Which occupied and virtual blocks of T1 and T2 matter: 8 electrons in 8 orbitals of the molecule B=CC1=CC1 with its C5–H9 and C5–H10 bonds stretched to 2.80 Å

The molecule C₄H₅B (SMILES B=CC1=CC1, with its heavy atoms numbered from the left), with its C5–H9 and C5–H10 bonds stretched from 1.09 to 2.80 Å. Bond lengths in Å: C3–C4 1.31; C4–C5, C3–C5 1.50. We keep 8 electrons in 8 localized RHF/6-31G orbitals, and freeze the other 26. Filled in the mean field: 1 = σ(C4–C5), 2 = s(H9) − s(H10), 3 = sp(C5), 4 = π(C3–C4–C5). Empty: 5 = π*(C3–C4), 6 = s(H9) + s(H10), 7 = p(C5), 8 = σ*(C4–C5).

H = Σ h_pq E_pq + ½ Σ (pq|rs)(E_pq E_rs − δ_qr E_ps), where E_pq = a_p†a_q + b_p†b_q, and a and b annihilate up and down electrons. Our bounds are for this finite model, defined by these rounded integrals, with h_pq = h_qp, (pq|rs) = (qp|rs) = (rs|pq) and all others zero. Repulsion integrals under 15 were replaced by their mean field. All energies are in millihartree.
h11 = −3224, h22 = −1661, h33 = −2790, h44 = −2591, h55 = −2024, h66 = −1765, h77 = −2593, h88 = −2480, h13 = −166, h16 = −66, h18 = 165, h24 = 67, h27 = 228, h36 = 365, h38 = 111, h45 = 123, h47 = −230, h57 = −75, h68 = −9
(11|11) = 637, (11|22) = 176, (11|33) = 384, (11|44) = 415, (11|55) = 386, (11|66) = 202, (11|77) = 445, (11|88) = 596, (22|22) = 326, (22|33) = 229, (22|44) = 158, (22|55) = 145, (22|66) = 338, (22|77) = 205, (22|88) = 178, (33|33) = 544, (33|44) = 289, (33|55) = 243, (33|66) = 271, (33|77) = 467, (33|88) = 419, (44|44) = 425, (44|55) = 433, (44|66) = 174, (44|77) = 365, (44|88) = 413, (55|55) = 489, (55|66) = 158, (55|77) = 323, (55|88) = 386, (66|66) = 361, (66|77) = 238, (66|88) = 209, (77|77) = 510, (77|88) = 470, (88|88) = 603
(13|13) = 24, (14|14) = 26, (15|15) = 16, (17|17) = 18, (18|18) = 152, (23|23) = 31, (26|26) = 202, (27|27) = 20, (36|36) = 62, (37|37) = 70, (38|38) = 40, (45|45) = 111, (47|47) = 72, (57|57) = 31, (67|67) = 23, (78|78) = 27
(11|13) = 40, (11|16) = 31, (11|27) = −50, (11|36) = −76, (11|38) = −54, (11|45) = −70, (11|47) = 23, (11|57) = 31, (11|68) = 16, (22|16) = −15, (22|18) = −20, (22|27) = 31, (22|36) = 37, (22|47) = 24, (33|18) = −110, (33|24) = −21, (33|27) = −48, (33|36) = −122, (33|38) = 26, (33|47) = 98, (33|68) = −21, (44|16) = 23, (44|18) = 33, (44|27) = −40, (44|36) = −47, (44|38) = −24, (44|47) = −32, (55|16) = 24, (55|18) = 62, (55|27) = −34, (55|36) = −35, (55|38) = −22, (55|45) = 24, (55|47) = −67, (66|18) = −30, (66|27) = 29, (66|36) = 25, (66|47) = 32, (77|13) = 22, (77|16) = 15, (77|18) = −83, (77|24) = −18, (77|27) = −57, (77|36) = −98, (77|47) = 82, (88|13) = 28, (88|16) = 31, (88|27) = −54, (88|36) = −90, (88|38) = −38, (88|45) = −66, (88|47) = 29, (88|57) = 32
(12|26) = −19, (13|18) = −19, (13|38) = −27, (14|15) = −18, (14|37) = 16, (14|78) = −20, (17|37) = 17, (17|78) = −17, (18|36) = 34, (18|45) = −47, (18|47) = −73, (18|57) = 31, (18|68) = 16, (23|26) = 72, (23|37) = −18, (23|67) = 24, (26|67) = 55, (27|36) = 29, (34|37) = 28, (36|47) = −28, (37|67) = −21, (37|78) = −20, (38|68) = −15, (45|57) = −56

We want the energy E of the lowest singlet to within 0.7, using only some blocks of the three-index conditions. A block takes each factor from one class of the mean field's orbitals: occupied (o), {1,2,3,4}; virtual (v), {5,6,7,8}. The variational 2-RDM (two-electron reduced density matrix) lower bound, or bootstrap, is a semidefinite program. Its unknowns are the one- and two-body moments (expectation values), and it minimizes ⟨H⟩ under conditions that the true state meets. The moments that it finds, the minimizer, need not be those of any state. They can be taken real, and averaged over spin rotations and the changes of orbitals' signs that leave H unchanged. We start with the sum rules ⟨N⟩ = 8, ⟨E_pq N⟩ = 8⟨E_pq⟩ and ⟨S²⟩ = 0, and with ⟨O†O⟩ ≥ 0 for every O that removes two electrons (the P condition), adds two (Q) or moves one (G). At each step we try further conditions, shortlist them, and from that list keep the cheapest that meets the target, or else the cheapest that gains at least half as much as the best. A new block can be a matrix of its own, or share one with other blocks, which adds the entries between them. If it joins the last matrix that we kept, we count only the rise in cost.

For orbital 1, say, α1 = a1†a1, β1 = b1†b1, α1′ = 1 − α1, n1 = E11, m1 = 2 − n1, q1 = n1 − 1, S1 is its spin, and s1 and d1 project on single and double occupation. A configuration lists the number of electrons in each orbital. The upper bound comes from a trial state, here the lowest singlet eigenvector, at −12399.48. Its main configurations, with their weights rounded down, are 22220000 52.0%, 20220200 38.5%, 22120100 1.9%, 21220010 0.85%, 21120110 0.83%, 22020020 0.72%. Numbers are computed in floating point unless they are called proved. Proved bounds are rounded outwards. Unproved energies and gains can be off by 1 in their last digit, as we round them so that they add up. Working uses the printed numbers, an expectation value given without working uses the unrounded moments, and a 0 may be a small number rounded.

Step 1. P, Q and G give −12419.94, which leaves a gap of 20.46. We show a few of the moments, rounded, in units of 10⁻³. We mostly pick ones that differ a lot from the trial state's, or that a test below depends on.
moment | meaning | trial state | minimizer
s6 | orbital 6 singly occupied | 36 | 73
m3m4 | holes in sp(C5) times holes in π(C3–C4–C5) | 4 | 71
m4n5 | holes in π(C3–C4–C5) times electrons in π*(C3–C4) | 59 | 97
m4n7 | holes in π(C3–C4–C5) times electrons in p(C5) | 26 | 95
n5q6 | electrons in π*(C3–C4) times excess electrons in orbital 6 | −4 | 29
E54² | a pair from π(C3–C4–C5) to π*(C3–C4) | −230 | −278
E81E74 | electrons from σ(C4–C5) to σ*(C4–C5) and from π(C3–C4–C5) to p(C5) | 173 | 213
Against the trial state, the minimizer changes the terms of H that move no electrons by +26.8. Among the others, it saves most on moving two electrons from σ(C4–C5) and π(C3–C4–C5) to p(C5) and σ*(C4–C5) (−5.9), then a pair from π(C3–C4–C5) to π*(C3–C4) (−5.3), then a pair from π(C3–C4–C5) to p(C5) (−4.4).

To find the numbered tests, we scan thousands of simple three-index inequalities at the minimizer, and pick a few that it breaks, favouring short ones with a large estimated gain.

Erdahl's T1 condition is ⟨O†O + OO†⟩ ≥ 0 for any sum O of products of three annihilators. The three-body terms cancel.
(1) This tests a diagonal element of T1 on π(C3–C4–C5), π*(C3–C4) and p(C5), with u = a4b5a7, writing (u,v) for ⟨u†v + vu†⟩.
(u,u) = ⟨α4β5α7 + α4′β5′α7′⟩ = ⟨α4′ − α4′β5 − α4′α7 + β5α7⟩ = 31 − 24 − 25 + 13 = −5, which is impossible. The trial state gives 2.6.

T2 is like T1, but for products of a creator followed by two annihilators.
(2) This tests the spins and occupations of π(C3–C4–C5), π*(C3–C4) and orbital 6 with the T2 operators u = a6†a4a5 and v = b6†a4b5.
(u,u) = ⟨α4α5α6′ + α4′α5′α6⟩ = ⟨α5 − α4′α5 + α4′α6 − α5α6⟩ = 25 − 25 + 10 − 16 = −6, which is already impossible
(v,v) = ⟨α4β5β6′ + α4′β5′β6⟩ = ⟨β5 − α4′β5 + α4′β6 − β5β6⟩ = 25 − 24 + 11 − 16 = −4, which is already impossible
(u,v) = ⟨a5†b6†b5a6⟩ = 7
For O = u − v, (O,O) = −6 + (−4) − 2(7) = −24, which is impossible. The trial state gives 10.7.

A condition's cost is its number of Lagrange multipliers: one for an equation or inequality, and r(r + 1)/2 for each spin block with r rows, which makes 6304 for P, Q and G. Its least eigenvalue is that of its matrix at the current minimizer, in the moments' units, with a row for each distinct product of operators. Its gain is the rise in the bound when we add it and solve again.
condition | cost | least eigenvalue | gain
T1 on ooo | 220 | 544 | 0.00
T1 on oov | 2380 | −13 | 2.73
T1 on ovv | 2380 | −10 | 3.29
T1 on vvv | 220 | 531 | 0.00
T2 on o†oo | 2380 | −5.9 | 0.19
T2 on o†ov | 10336 | −9.8 | 2.37
T2 on o†vv | 2380 | 531 | 0.00
T2 on v†oo | 2380 | 537 | 0.00
T2 on v†ov | 10336 | −16 | 2.09
T2 on v†vv | 2380 | −6.6 | 0.35
We keep T1 on ovv, and the gap falls to 17.17.

Step 2. The unit is now 10⁻⁴.
moment | meaning | trial state | minimizer
d8 | σ*(C4–C5) doubly occupied | 80 | 134
m3m4 | holes in sp(C5) times holes in π(C3–C4–C5) | 36 | 613
m3n8 | holes in sp(C5) times electrons in σ*(C4–C5) | 54 | 456
n5n7 | electrons in π*(C3–C4) times electrons in p(C5) | 19 | 676
E81E74 | electrons from σ(C4–C5) to σ*(C4–C5) and from π(C3–C4–C5) to p(C5) | 1726 | 2073

(3) This tests the amplitude for moving an electron from σ(C4–C5) to sp(C5) with the T1 operators u = a1b3a8, v = a1b1a8 and w = a3b3a8.
(u,u) = ⟨α1β3α8 + α1′β3′α8′⟩ = ⟨α8 + α1′β3′ − α1′α8 − β3′α8⟩ = 195 + 81 − 187 − 108 = −19, which is already impossible
(v,v) = ⟨α1β1α8 + α1′β1′α8′⟩ = ⟨α8 + α1′β1′ − α1′α8 − β1′α8⟩ = 195 + 96 − 187 − 115 = −11, which is already impossible
(w,w) = ⟨α3β3α8 + α3′β3′α8′⟩ = ⟨α8 + α3′β3′ − α3′α8 − β3′α8⟩ = 195 + 230 − 121 − 108 = 196
(u,v) = ⟨−b3†b1α1′ + b3†b1α8⟩ = −8 + 5 = −3
(u,w) = ⟨−a3†a1β3′ + a3†a1α8⟩ = −(−27) + 16 = 43
(v,w) = ⟨a3†b3†b1a1⟩ = 44
For O = 3u + 2v − w, (O,O) = 9(−19) + 4(−11) + 196 + 12(−3) − 6(43) − 4(44) = −489, which is impossible. The trial state gives 175.

(4) This tests the amplitude for moving an electron from σ(C4–C5) to sp(C5) with the T2 operators u = b8†a1a8, v = b3†a1a8 and w = b3†a3a8.
(u,u) = ⟨α1α8β8′ + α1′α8′β8⟩ = ⟨α8 − α1′α8 + α1′β8 − α8β8⟩ = 195 − 187 + 115 − 134 = −11, which is already impossible
(v,v) = ⟨α1β3′α8 + α1′β3α8′⟩ = ⟨α1′ − α1′β3′ − α1′α8 + β3′α8⟩ = 221 − 81 − 187 + 108 = 61
(w,w) = ⟨α3β3′α8 + α3′β3α8′⟩ = ⟨α3′ − α3′β3′ − α3′α8 + β3′α8⟩ = 424 − 230 − 121 + 108 = 181
(u,v) = ⟨b8†b3α1′ − b8†b3α8⟩ = 0 − 13 = −13
(u,w) = ⟨−a3†b8†b3a1⟩ = −31
(v,w) = ⟨−a3†a1 + a3†a1β3′ + a3†a1α8⟩ = −85 + (−27) + 16 = −96
For O = 3u + 2v + w, (O,O) = 9(−11) + 4(61) + 181 + 12(−13) + 6(−31) + 4(−96) = −400, which is impossible. The trial state gives 76.

From here on we list a block on its own only if its least eigenvalue is negative, and among the six lowest for single blocks. We try only a few shared matrices: up to five that add a block to the last matrix that we kept and, from step 3, up to two that pair new blocks of the other type, T1 or T2. Where there are more to choose from, we compare their least eigenvalues, and favour low ones. We solve with 12 conditions, and list 8.
condition | cost | least eigenvalue | gain
T1 on oov | 2380 | −53 | 1.02
T2 on o†oo | 2380 | −43 | 0.03
T2 on o†ov | 10336 | −42 | 0.54
T2 on v†ov | 10336 | −52 | 1.27
T2 on v†vv | 2380 | −4.8 | 0.00
T1 on ovv and ooo in one matrix | 1596 | −137 | 2.80
T1 on ovv and oov in one matrix | 7052 | −120 | 5.04
T1 on ovv and vvv in one matrix | 1596 | −32 | 0.25
We keep T1 on ovv and ooo in one matrix, and the gap falls to 14.37.

Step 3.
moment | meaning | trial state | minimizer
d8 | σ*(C4–C5) doubly occupied | 80 | 128
m3m4 | holes in sp(C5) times holes in π(C3–C4–C5) | 36 | 411
m3n8 | holes in sp(C5) times electrons in σ*(C4–C5) | 54 | 372
n5n7 | electrons in π*(C3–C4) times electrons in p(C5) | 19 | 415
E81E74 | electrons from σ(C4–C5) to σ*(C4–C5) and from π(C3–C4–C5) to p(C5) | 1726 | 1982

(5) This tests the spins and occupations of σ(C4–C5), sp(C5) and σ*(C4–C5) with the T1 operators u = a1b3a8 and v = a1a3b8.
(u,u) = ⟨α1β3α8 + α1′β3′α8′⟩ = ⟨α8 + α1′β3′ − α1′α8 − β3′α8⟩ = 182 + 59 − 175 − 90 = −24, which is already impossible
(v,v) = ⟨α1α3β8 + α1′α3′β8′⟩ = ⟨β8 + α1′α3′ − α1′β8 − α3′β8⟩ = 182 + 74 − 105 − 90 = 61
(u,v) = ⟨−a3†b8†b3a8⟩ = −7
For O = 5u + v, (O,O) = 25(−24) + 61 + 10(−7) = −609, which is impossible. The trial state gives 230.

(6) This tests a diagonal element of T2 on σ(C4–C5) and σ*(C4–C5), with u = b8†a1a8.
(u,u) = ⟨α1α8β8′ + α1′α8′β8⟩ = ⟨α8 − α1′α8 + α1′β8 − α8β8⟩ = 182 − 175 + 105 − 128 = −16, which is impossible. The trial state gives 4.6.

We solve with 12 conditions, and list 8.
condition | cost | least eigenvalue | gain
T1 on oov | 2380 | −57 | 0.95
T2 on o†ov | 10336 | −31 | 0.19
T2 on v†ov | 10336 | −34 | 0.89
T2 on v†vv | 2380 | −14 | 0.06
T1 on ovv, ooo and oov in one matrix | 8428 | −116 | 6.34
T1 on ovv, ooo and vvv in one matrix | 2012 | −61 | 0.67
T2 on o†oo and o†ov in one matrix | 22444 | −85 | 0.93
T2 on o†vv and v†ov in one matrix | 22444 | −84 | 2.14
We keep T1 on ovv, ooo and oov in one matrix, and the gap falls to 8.03.

Step 4.
moment | meaning | trial state | minimizer
d8 | σ*(C4–C5) doubly occupied | 80 | 105
m3m4 | holes in sp(C5) times holes in π(C3–C4–C5) | 36 | 251
n5n7 | electrons in π*(C3–C4) times electrons in p(C5) | 19 | 246
S1·S8 | spin correlation of σ(C4–C5) and σ*(C4–C5) | −91 | −106
E81E74 | electrons from σ(C4–C5) to σ*(C4–C5) and from π(C3–C4–C5) to p(C5) | 1726 | 1906
Against the trial state, the minimizer changes the terms of H that move no electrons by +11.7. Among the others, it saves most on moving two electrons from σ(C4–C5) and π(C3–C4–C5) to p(C5) and σ*(C4–C5) (−2.6), then two electrons from orbital 2 and sp(C5) to orbital 6 and p(C5) (−2.5), then a pair from π(C3–C4–C5) to p(C5) (−2.2).

(7) This tests the amplitude for moving an electron from σ(C4–C5) to sp(C5) with the T2 operators u = b8†a1a8, v = b3†a1a8 and w = b3†a3a8.
(u,u) = ⟨α1α8β8′ + α1′α8′β8⟩ = ⟨α8 − α1′α8 + α1′β8 − α8β8⟩ = −7, which is already impossible
(v,v) = ⟨α1β3′α8 + α1′β3α8′⟩ = ⟨α1′ − α1′β3′ − α1′α8 + β3′α8⟩ = 42
(w,w) = ⟨α3β3′α8 + α3′β3α8′⟩ = ⟨α3′ − α3′β3′ − α3′α8 + β3′α8⟩ = 184
(u,v) = ⟨b8†b3α1′ − b8†b3α8⟩ = −10
(u,w) = ⟨−a3†b8†b3a1⟩ = −9
(v,w) = ⟨−a3†a1 + a3†a1β3′ + a3†a1α8⟩ = −60
For O = 5u + 2v + w, (O,O) = 25(−7) + 4(42) + 184 + 20(−10) + 10(−9) + 4(−60) = −353, which is impossible. The trial state gives 106.

We solve with 10 conditions, and list 6.
condition | cost | least eigenvalue | gain
T2 on o†ov | 10336 | −1.6 | 0.00
T2 on v†ov | 10336 | −13 | 0.29
T2 on v†vv | 2380 | −11 | 0.02
T1 on ovv, ooo, oov and vvv in one matrix | 3388 | −47 | 2.22
T2 on o†vv and v†ov in one matrix | 22444 | −53 | 0.74
T2 on v†ov and v†vv in one matrix | 22444 | −20 | 0.43
We keep T1 on ovv, ooo, oov and vvv in one matrix, and the gap falls to 5.81.

Step 5.
moment | meaning | trial state | minimizer
m3m4 | holes in sp(C5) times holes in π(C3–C4–C5) | 36 | 193
m4n7 | holes in π(C3–C4–C5) times electrons in p(C5) | 260 | 476
n5n7 | electrons in π*(C3–C4) times electrons in p(C5) | 19 | 200
E72E63 | electrons from orbital 2 to p(C5) and from sp(C5) to orbital 6 | −1333 | −1622
E81E74 | electrons from σ(C4–C5) to σ*(C4–C5) and from π(C3–C4–C5) to p(C5) | 1726 | 1881

We solve with 8 conditions, and list 5.
condition | cost | least eigenvalue | gain
T2 on o†ov | 10336 | −6.5 | 0.02
T2 on v†ov | 10336 | −4.6 | 0.06
T2 on v†vv | 2380 | −5.6 | 0.01
T2 on o†vv and v†ov in one matrix | 22444 | −38 | 0.39
T2 on o†oo and v†ov in one matrix | 22444 | −15 | 0.31
We keep T2 on o†vv and v†ov in one matrix, and the gap falls to 5.42.

Step 6.
moment | meaning | trial state | minimizer
m3m4 | holes in sp(C5) times holes in π(C3–C4–C5) | 36 | 153
m4n7 | holes in π(C3–C4–C5) times electrons in p(C5) | 260 | 437
n5n7 | electrons in π*(C3–C4) times electrons in p(C5) | 19 | 138
E74² | a pair from π(C3–C4–C5) to p(C5) | −1134 | −1336
E81E74 | electrons from σ(C4–C5) to σ*(C4–C5) and from π(C3–C4–C5) to p(C5) | 1726 | 1859

We solve with 8 conditions, and list 5.
condition | cost | least eigenvalue | gain
T2 on o†ov | 10336 | −4.4 | 0.01
T2 on o†vv, v†ov and o†oo in one matrix | 16780 | −18 | 1.03
T2 on o†vv, v†ov and o†ov in one matrix | 40544 | −19 | 0.39
T2 on o†vv, v†ov and v†oo in one matrix | 16780 | −2.6 | 0.03
T2 on o†vv, v†ov and v†vv in one matrix | 16780 | −6.0 | 0.11
We keep T2 on o†vv, v†ov and o†oo in one matrix, and the gap falls to 4.39.

Step 7.
moment | meaning | trial state | minimizer
n7 | electrons in p(C5) | 604 | 679
m4n7 | holes in π(C3–C4–C5) times electrons in p(C5) | 260 | 386
q2n8 | excess electrons in orbital 2 times electrons in σ*(C4–C5) | 43 | 138
E72E63 | electrons from orbital 2 to p(C5) and from sp(C5) to orbital 6 | −1333 | −1662
E81E74 | electrons from σ(C4–C5) to σ*(C4–C5) and from π(C3–C4–C5) to p(C5) | 1726 | 1865
Against the trial state, the minimizer changes the terms of H that move no electrons by +7.5. Among the others, it saves most on moving two electrons from σ(C4–C5) and π(C3–C4–C5) to p(C5) and σ*(C4–C5) (−2.0), then two electrons from orbital 2 and sp(C5) to orbital 6 and p(C5) (−1.9), then a pair from π(C3–C4–C5) to p(C5) (−1.0).

We solve with 6 conditions, and list 3.
condition | cost | least eigenvalue | gain
T2 on o†vv, v†ov, o†oo and o†ov in one matrix | 50272 | −30 | 1.22
T2 on o†vv, v†ov, o†oo and v†oo in one matrix | 21452 | −5.9 | 0.19
T2 on o†vv, v†ov, o†oo and v†vv in one matrix | 21452 | −7.9 | 0.57
We keep T2 on o†vv, v†ov, o†oo and o†ov in one matrix, and the gap falls to 3.17.

We stop here, at our limit of seven steps.

T2′ extends T2 by letting each of its two squares add its own single annihilators, on any of the same orbitals, to O.
These seven additions cost 105288, and fall short of the target. Leaving out each matrix in turn would lose 1.05 and 2.64. For comparison, P, Q and G would leave 5.81 with all of T1 at a cost of 15792, or 0.78 with all of T2′ at a cost of 164856.

For the conditions that we kept, the Lagrange multipliers write H as a constant plus terms with nonnegative expectation values (a sum-of-squares certificate, too long to print). Rounding them and the trial state, checking in exact arithmetic and rounding the result outwards proves −12402.66 ≤ E ≤ −12399.48.
Evaluating the certificate in the trial state shows where the remaining gap is, rounded so as to add up: 0.19 in P, 0.12 in Q, 1.12 in G, 0.76 in T1 on ovv, ooo, oov and vvv in one matrix and 0.98 in T2 on o†vv, v†ov, o†oo and o†ov in one matrix.